Density-matrix bounds for 1,1-diborylethylene (C₂H₆B₂) as the C1–C2 bond stretches, (6e, 8o)

The model geometry is Cs, with these bond lengths in Å: C1–C2 1.34; B1–C2 1.56; B2–C2 1.54; C1–H1 1.08; C1–H2 1.08; B1–H3 1.17; B1–H4 1.17; B2–H5, B2–H6 1.17. Angles: B1–C2–C1 119°, B2–C2–C1 127°, H1–C1–C2 122°, H2–C1–C2 122°, H3–B1–C2 121°, H4–B1–C2 119°, H5–B2–C2 120°. Dihedrals: H5–B2–C2–C1 92°, B1–C2–C1–H1 180°, B2–C2–C1–H1 0°, H2–C1–C2–B1 0°, H3–B1–C2–C1 180°, H4–B1–C2–C1 0°. From there C1–C2 is set to r = 1.1, 1.34, 1.6, 1.9, 2.3, 2.7 and 3.4 Å, the pieces moving rigidly. At each point H is the Coulomb Hamiltonian of 6 electrons in the 8 natural orbitals of a ¹A′ CASSCF/6-31G solution, with 11 inner orbitals (10 a′, 1 a″) kept full. This finite model is defined by its integrals in double precision, and its lower bounds say nothing about the continuum.

Orbitals at 1.34 Å (Cs labels; main atomic weights; outer means beyond the valence shells):
1 (a′): σ(B2–C2); C2 2p 33%, B2 2p 30%, C2 2s 20%
2 (a′): σ(C1–C2); C2 2p 47%, C1 2p 33%
3 (a″): π(C1–C2); C1 2p 47%, C2 2p 46%
4 (a″): π*(C1–C2); C1 2p 53%, C2 2p 42%
5 (a′): σ*(C1–C2); C2 2s 29%, C1 2p 23%, C2 2p 19%
6 (a′): σ*(B2–C2); C2 2p 36%, B2 2p 27%, B2 2s 20%
7 (a″): partly outer C2 p
8 (a′): outer C2 p

E(r) is H's lowest singlet eigenvalue, in millihartree (mEh) from −128.485 hartree. The correlation energy will mean its depth below the restricted Hartree–Fock solution of H that is reached from Φ, the closed-shell determinant of these orbitals with most weight in that state. How do the lower bounds hold up along this path, and do MP2 or coupled cluster fall below them?

Energy bounds are rounded outwards (lower ones down, upper ones up), and MP2, CCSD and CCSD(T) energies towards E. The bounds' gaps, and the percentages that follow, come from the printed numbers.

⟨H⟩ is linear in the one- and two-electron density matrices (the moments), so its minimum under conditions that every state obeys is a lower bound, here certified in interval arithmetic. The minimizing moments are called the optimum. With annihilators a, occupations n = a†a and their total N, ⟨B†B⟩ ≥ 0 for any linear combination B of monomials aa (D), a†a† (Q) or a†a (G). For aaa (T1) or a†aa (T2), the three-electron terms cancel in ⟨B†B + BB†⟩ ≥ 0. The moments are spin-invariant, and obey the sum rules ⟨X(N − 6)⟩ = ⟨XS_z⟩ = 0 for X = 1 or a†a.

Full CI gives the trial state Ψ (¹A′), which is numerically exact, so the gaps below are the lower bounds' own slack.
r | natural occupations | weight of Φ | correlation energy | E ≤
1.1 Å | 1.99 1.98 1.96 0.04 0.02 0.01 0.01 0.01 | 0.96 | 67.6 | 42.925
1.34 Å | 1.98 1.98 1.92 0.08 0.02 0.01 0.01 0.00 | 0.94 | 83.5 | −83.990
1.6 Å | 1.98 1.96 1.84 0.15 0.04 0.02 0.01 0.00 | 0.90 | 106 | −53.297
1.9 Å | 1.98 1.92 1.70 0.29 0.08 0.02 0.01 0.00 | 0.81 | 140 | 20.870
2.3 Å | 1.98 1.79 1.42 0.58 0.21 0.02 0.01 0.00 | 0.62 | 180 | 97.033
2.7 Å | 1.98 1.53 1.17 0.82 0.46 0.02 0.01 0.01 | 0.42 | 187 | 133.357
3.4 Å | 1.98 1.19 1.03 0.96 0.80 0.02 0.01 0.01 | 0.25 | 195 | 148.727

Lower bounds, with each gap as a share of the correlation energy:
r | DQ | DQG | DQG+T1 | DQG+T1+T2
1.1 Å | −178 (327%) | 37.00 (8.8%) | 39.89 (4.5%) | 42.807 (0.17%)
1.34 Å | −350 (319%) | −91.14 (8.6%) | −87.82 (4.6%) | −84.192 (0.24%)
1.6 Å | −386 (314%) | −62.04 (8.2%) | −58.03 (4.5%) | −53.689 (0.37%)
1.9 Å | −418 (313%) | 9.85 (7.9%) | 14.81 (4.3%) | 20.099 (0.55%)
2.3 Å | −497 (330%) | 85.57 (6.4%) | 90.38 (3.7%) | 96.014 (0.57%)
2.7 Å | −576 (379%) | 123.46 (5.3%) | 127.86 (2.9%) | 132.745 (0.33%)
3.4 Å | −666 (418%) | 142.41 (3.2%) | 144.83 (2.0%) | 148.524 (0.10%)
mean seconds | 0.1 | 0.2 | 0.4 | 3.8

Next is the DQG optimum, uncertified. An eigenvalue is the least value of a condition's mean square over B with coefficients of norm 1 (– if above −10⁻⁵).
r | DQG gap | largest difference from Ψ's occupations | T1 eigenvalue | T2 eigenvalue | gap closed by T1
1.1 Å | 5.925 | 0.0039 | −0.0026 | −0.0043 | 49%
1.34 Å | 7.15 | 0.0084 | −0.0036 | −0.0052 | 46%
1.6 Å | 8.743 | 0.016 | −0.0064 | −0.0096 | 46%
1.9 Å | 11.02 | 0.0092 | −0.013 | −0.019 | 45%
2.3 Å | 11.463 | 0.020 | −0.018 | −0.029 | 42%
2.7 Å | 9.897 | 0.033 | −0.042 | −0.067 | 44%
3.4 Å | 6.317 | 0.042 | −0.061 | −0.097 | 38%

At 1.34 Å, Ψ has the leading weights |22200000⟩ 0.941, |22020000⟩ 0.031, |21111000⟩ 0.0070 (digits are occupations of that point's natural orbitals, in order). The DQG optimum violates T1, for example on orbitals 3 [π(C1–C2)], 4 [π*(C1–C2)] and 7 [partly outer C2 p]. Take B₁ = a₇↓a₇↑a₄↑ and B₂ = a₄↑a₃↓a₃↑ (braces are anticommutators).
rounded mean of | Ψ | DQG
{B₁†, B₁} = n₄↑n₇↑n₇↓ + (1−n₄↑)(1−n₇↑)(1−n₇↓) = 1 − n₄↑ − n₇↑ − n₇↓ + n₄↑n₇↑ + n₄↑n₇↓ + n₇↑n₇↓ | 0.9577 | 0.9544
{B₂†, B₂} = n₃↑n₃↓n₄↑ + (1−n₃↑)(1−n₃↓)(1−n₄↑) | 0.0018 | 0.0012
{B₁†, B₂} = [n₄↑ + (1−n₄↑)]a†₇↑a†₇↓a₃↓a₃↑ = a†₇↑a†₇↓a₃↓a₃↑ | −0.0299 | −0.0381
In the last column the cross term's size exceeds the Cauchy–Schwarz limit √(0.9544×0.0012) = 0.0338. For B = B₁ + 20B₂, ⟨B†B + BB†⟩ = 0.9544 + 400×0.0012 − 40×0.0381 = −0.0896, against 0.4817 in Ψ. Alone, this 2×2 block gains next to nothing.

That optimum also violates T2, for example on orbitals 1 [σ(B2–C2)], 2 [σ(C1–C2)], 3 [π(C1–C2)], 4 [π*(C1–C2)], 5 [σ*(C1–C2)] and 6 [σ*(B2–C2)]. Take B₁ = a†₄↓a₆↑a₅↑, B₂ = a†₃↓a₆↑a₂↑ and B₃ = a†₃↓a₆↑a₁↑.
rounded mean of | Ψ | DQG
{B₁†, B₁} = (1−n₄↓)n₅↑n₆↑ + n₄↓(1−n₅↑)(1−n₆↑) = n₄↓ − n₄↓n₅↑ − n₄↓n₆↑ + n₅↑n₆↑ | 0.0330 | 0.0346
{B₂†, B₂} = n₂↑(1−n₃↓)n₆↑ + (1−n₂↑)n₃↓(1−n₆↑) | 0.0056 | 0.0039
{B₃†, B₃} = n₁↑(1−n₃↓)n₆↑ + (1−n₁↑)n₃↓(1−n₆↑) | 0.0031 | 0.0026
{B₁†, B₂} = [n₆↑ + (1−n₆↑)]a†₃↓a†₅↑a₄↓a₂↑ = a†₃↓a†₅↑a₄↓a₂↑ | 0.0075 | 0.0085
{B₁†, B₃} = [n₆↑ + (1−n₆↑)]a†₃↓a†₅↑a₄↓a₁↑ = a†₃↓a†₅↑a₄↓a₁↑ | −0.0016 | −0.0001
{B₂†, B₃} = [(1−n₃↓)n₆↑ − n₃↓(1−n₆↑)]a†₂↑a₁↑ = −(n₃↓ − n₆↑)a†₂↑a₁↑ | −0.0021 | −0.0030
For B = B₁ − 3B₂ − 3B₃, the last column gives ⟨B†B + BB†⟩ = 0.0346 + 9×0.0039 + 9×0.0026 − 6×0.0085 + 6×0.0001 − 18×0.0030 = −0.0113, against 0.0381 in Ψ. Alone, this 3×3 block gains next to nothing.

At 2.3 Å, where the DQG gap is largest in mEh, Ψ has the leading weights |22200000⟩ 0.625, |22020000⟩ 0.224, |21111000⟩ 0.063. The DQG optimum violates T1, for example on orbitals 2 [σ(C1–C2)], 3 [π(C1–C2)], 4 [π*(C1–C2)] and 5 [σ*(C1–C2)]. Take B₁ = a₄↑a₂↓a₂↑ and B₂ = a₅↑a₃↓a₂↑.
rounded mean of | Ψ | DQG
{B₁†, B₁} = n₂↑n₂↓n₄↑ + (1−n₂↑)(1−n₂↓)(1−n₄↑) = 1 − n₂↑ − n₂↓ − n₄↑ + n₂↑n₂↓ + n₂↑n₄↑ + n₂↓n₄↑ | 0.270 | 0.284
{B₂†, B₂} = n₂↑n₃↓n₅↑ + (1−n₂↑)(1−n₃↓)(1−n₅↑) | 0.038 | 0.013
{B₁†, B₂} = [n₂↑ + (1−n₂↑)]a†₂↓a†₄↑a₅↑a₃↓ = a†₂↓a†₄↑a₅↑a₃↓ | −0.092 | −0.078
In the last column the cross term's size exceeds the Cauchy–Schwarz limit √(0.284×0.013) = 0.061. For B = B₁ + 3B₂, ⟨B†B + BB†⟩ = 0.284 + 9×0.013 − 6×0.078 = −0.067, against 0.060 in Ψ. Alone, this 2×2 block gives E ≥ 85.78, closing 1.8% of the gap.

That optimum also violates T2, for example on orbitals 2 [σ(C1–C2)], 3 [π(C1–C2)], 4 [π*(C1–C2)] and 5 [σ*(C1–C2)]. Take B₁ = a†₃↓a₄↓a₂↑ and B₂ = a†₃↓a₅↓a₃↑.
rounded mean of | Ψ | DQG
{B₁†, B₁} = n₂↑(1−n₃↓)n₄↓ + (1−n₂↑)n₃↓(1−n₄↓) = n₃↓ − n₂↑n₃↓ + n₂↑n₄↓ − n₃↓n₄↓ | 0.273 | 0.288
{B₂†, B₂} = n₃↑(1−n₃↓)n₅↓ + (1−n₃↑)n₃↓(1−n₅↓) | 0.040 | 0.011
{B₁†, B₂} = [(1−n₃↓) + n₃↓]a†₂↑a†₄↓a₅↓a₃↑ = a†₂↑a†₄↓a₅↓a₃↑ | −0.092 | −0.078
In the last column the cross term's size exceeds the Cauchy–Schwarz limit √(0.288×0.011) = 0.056. For B = B₁ + 3B₂, ⟨B†B + BB†⟩ = 0.288 + 9×0.011 − 6×0.078 = −0.081, against 0.081 in Ψ. Alone, this 2×2 block gives E ≥ 85.74, closing 1.5% of the gap.

At 3.4 Å, Ψ has the leading weights |22200000⟩ 0.249, |21111000⟩ 0.228, |22020000⟩ 0.223. The DQG optimum violates T1, for example on orbitals 2 [σ(C1–C2)], 3 [π(C1–C2)], 4 [π*(C1–C2)] and 5 [σ*(C1–C2)]. Take B₁ = a₄↑a₂↓a₂↑ and B₂ = a₅↑a₃↓a₂↑.
rounded mean of | Ψ | DQG
{B₁†, B₁} = n₂↑n₂↓n₄↑ + (1−n₂↑)(1−n₂↓)(1−n₄↑) = 1 − n₂↑ − n₂↓ − n₄↑ + n₂↑n₂↓ + n₂↑n₄↑ + n₂↓n₄↑ | 0.375 | 0.481
{B₂†, B₂} = n₂↑n₃↓n₅↑ + (1−n₂↑)(1−n₃↓)(1−n₅↑) | 0.155 | 0.019
{B₁†, B₂} = [n₂↑ + (1−n₂↑)]a†₂↓a†₄↑a₅↑a₃↓ = a†₂↓a†₄↑a₅↑a₃↓ | −0.238 | −0.172
In the last column the cross term's size exceeds the Cauchy–Schwarz limit √(0.481×0.019) = 0.096. For B = B₁ + 2B₂, ⟨B†B + BB†⟩ = 0.481 + 4×0.019 − 4×0.172 = −0.131, against 0.043 in Ψ. Alone, this 2×2 block, the better of two tried, gives E ≥ 142.54, closing 2.1% of the gap.

MP2, CCSD (iterated from the CISD amplitudes) and CCSD(T) are floating-point values for the same H, on the restricted Hartree–Fock solution that Φ relaxes to. A value below a lower bound is marked with the first rung that shows it. A – means that the method was not run, the reference being too poor, or did not converge. Unmarked values lie above E.
r | HOMO–LUMO gap (hartree) | MP2 | CCSD | CCSD(T)
1.1 Å | 0.80 | 55.5 | 43.71 | 43.077
1.34 Å | 0.59 | −67.2 | −82.45 | −83.68
1.6 Å | 0.44 | −30.7 | −50.1 | −52.65
1.9 Å | 0.34 | 52.3 | 27.5 | 21.52
2.3 Å | 0.29 | 208.1 | 117.5 | 40.1 < DQG
2.7 Å | 0.33 | 282.1 | – | –
3.4 Å | 0.32 | 311.9 | – | –
CCSD(T) is below this H's exact energy at 2.3 Å, by at least 96.014 − 40.1 = 55.914 mEh (31% of the correlation energy).

One point's lower bound and another's upper bound enclose E(3.4 Å) − E(1.34 Å), which the trial energies put at 232.717.
conditions | at least | at most | width over that
DQG | 142.41 − (−83.990) = 226.4 | 148.727 − (−91.14) = 239.867 | 5.8%
DQG+T1 | 144.83 − (−83.990) = 228.82 | 148.727 − (−87.82) = 236.547 | 3.3%
DQG+T1+T2 | 148.524 − (−83.990) = 232.514 | 148.727 − (−84.192) = 232.919 | 0.17%
DQG proves that 1.34 Å is the lowest of these points in this orbital space, whereas DQ cannot rule out 1.1 Å, 1.6 Å, 1.9 Å, 2.3 Å, 2.7 Å or 3.4 Å.